Lower bounds from spin-reflection positivity for the undecapentaenyl radical in the extended Hubbard model

The molecule is C₁₁H₁₃, with the SMILES [CH2]C=CC=CC=CC=CC=C. Its 11 carbons, numbered in that order, have one π orbital each, and the 10 bonds are 1–2–…–11. The Hamiltonian is H = −t Σ hᵢⱼ + U Σ nᵢ↑nᵢ↓ + V Σ (nᵢ − 1)(nⱼ − 1), where hᵢⱼ = Σσ (c†ᵢσ cⱼσ + h.c.) hops along a bond. Here t = 1, U = 6 and V = 1.5 on the bonds, so energies are in units of t.

E(M) is the lowest energy of this finite lattice model with 11 π electrons and Sᶻ = M, that is, with total spin at least M. We certify these energies and the spin gap.

Bounds are rounded outwards (lower ones down, upper ones up), unless marked ≈. Differences and percentages come from the printed numbers.

Atoms 1, 3, 5, 7, 9 and 11 form one sublattice, against five in the other, and we start from half the difference, M = 1/2. Exchange particles and holes for the down spins, with a sign on one sublattice. A state becomes a 462×462 matrix W, indexed by the occupations a of six up electrons and b of six down holes. H acts as L(W) = TW + WT + D∘W, where T is the spinless hopping, ∘ multiplies entries, and D(a, b) = ½Σᵢⱼ Vᵢⱼ(aᵢ − bᵢ)(aⱼ − bⱼ) with Vᵢᵢ = 6. Moving one electron from atom 1 to 2 costs D = 6 − 1.5 = 4.5. The matrix V has no eigenvalue below 3.10, so the cross term −a·Vb is minus a Gram matrix.

Replacing a Hermitian W by |W| can't raise that term and changes no other, so some lowest state has W₀ ⪰ 0 (Lieb). If W ≻ 0 and L(W) ⪰ eW, then E(1/2) tr(W₀W) = tr(W₀L(W)) ≥ e tr(W₀W). This matrix form of Barta's bound needs only 462×462 factorizations for 213,444 amplitudes. The Hückel levels are ±1.932, ±1.732, ±1.414, ±1, ±0.518 and 0. W = 1 has L(W) = 2T, so the lowest six give e ≈ 2×(−6.596) = −13.192. The best determinant found gives −4.19503 and a converged Lanczos vector −5.33212. Errors below are measured from the latter, as shares of the correlation energy between the two, 1.13709.

The matrix exp(−βT) is a projected spin-density-wave state, and multiplying its entries by exp(−gD), a Jastrow factor, keeps it positive. With tr W² = 1 and δ = 10⁻⁷ added to the diagonal, the largest e and the Rayleigh quotient bracket E(1/2) (a dash is below −100):

β | g = 0 | g = 0.05 | g = 0.1 | g = 0.2 | g = 0.3
0.2 | [−8.6, −3.2] | [−9.4, −2.8] | [−10.0, −2.3] | [−11.0, −1.6] | [−11.8, −1.0]
0.4 | [−8.9, −4.43] | [−6.9, −4.2] | [−7.7, −3.8] | [−9.3, −2.8] | [−10.5, −1.9]
0.5 | [−19, −4.46] | [−6.9, −4.54] | [−6.9, −4.2] | [−8.6, −3.3] | [−10.0, −2.3]
1 | [–, −2.9] | [−34, −4.2] | [−12.5, −4.87] | [−6.7, −4.76] | [−8.4, −3.7]
2 | [–, −1.0] | [−65, −2.9] | [−25, −4.1] | [−10.4, −5.10] | [−8.8, −4.49]
5 | [–, −0.3] | [−81, −2.2] | [−40, −3.5] | [−20, −4.83] | [−13.5, −4.53]

The best lower bound here, at β = 1 and g = 0.2, errs by 120%, and the best upper bound, at β = 2 and g = 0.2, by 20%. Lanczos vectors grown from W = 1 needn't be positive, so δ is tuned for their lower bounds.

steps | least eigenvalue of W | δ | E(1/2) ≥ | error | E(1/2) ≤ | error
4 | −0.02 | 0.1 | −8.17 | 250% | −4.443 | 78%
8 | −0.01 | 0.1 | −7.91 | 227% | −5.152 | 16%
12 | −0.008 | 0.1 | −8.89 | 313% | −5.289 | 3.8%
16 | −0.003 | 0.03 | −9.17 | 338% | −5.320 | 1.1%
24 | −6×10⁻⁴ | 0.003 | −8.19 | 251% | −5.33178 | 0.030%
32 | −4×10⁻⁵ | 3×10⁻⁴ | −6.36 | 90% | −5.33211 | 0.00088%

After 112 Lanczos steps, W's eigenvalues begin 0.632, 0.298, 0.275, 0.221 and 0.210, and four of the 462 are below 10⁻⁷. With δ = 10⁻¹⁰ it proves −5.33213 ≤ E(1/2) ≤ −5.33212, in 3.9 s. Other sectors go the same way.

M | size of W | free electrons | E(M) ≥ | E(M) ≤ | E(M) − E(M − 1)
1/2 | 462 | −13.192 | −5.3322 | −5.3321 | –
3/2 | 330 | −12.156 | −4.8649 | −4.8647 | [0.4672, 0.4675]
5/2 | 165 | −10.156 | −3.9876 | −3.9875 | [0.8771, 0.8774]
7/2 | 55 | −7.328 | −2.8138 | −2.8137 | [1.1737, 1.1739]
9/2 | 11 | −3.864 | −1.4542 | −1.4541 | [1.3595, 1.3597]
11/2 | 1 | 0.000 | 0.0000 | 0.0000 | [1.4541, 1.4542]

So the ground state is a doublet, and the lowest state of higher spin is 0.4672 to 0.4675 above it, against 1.036 for free electrons.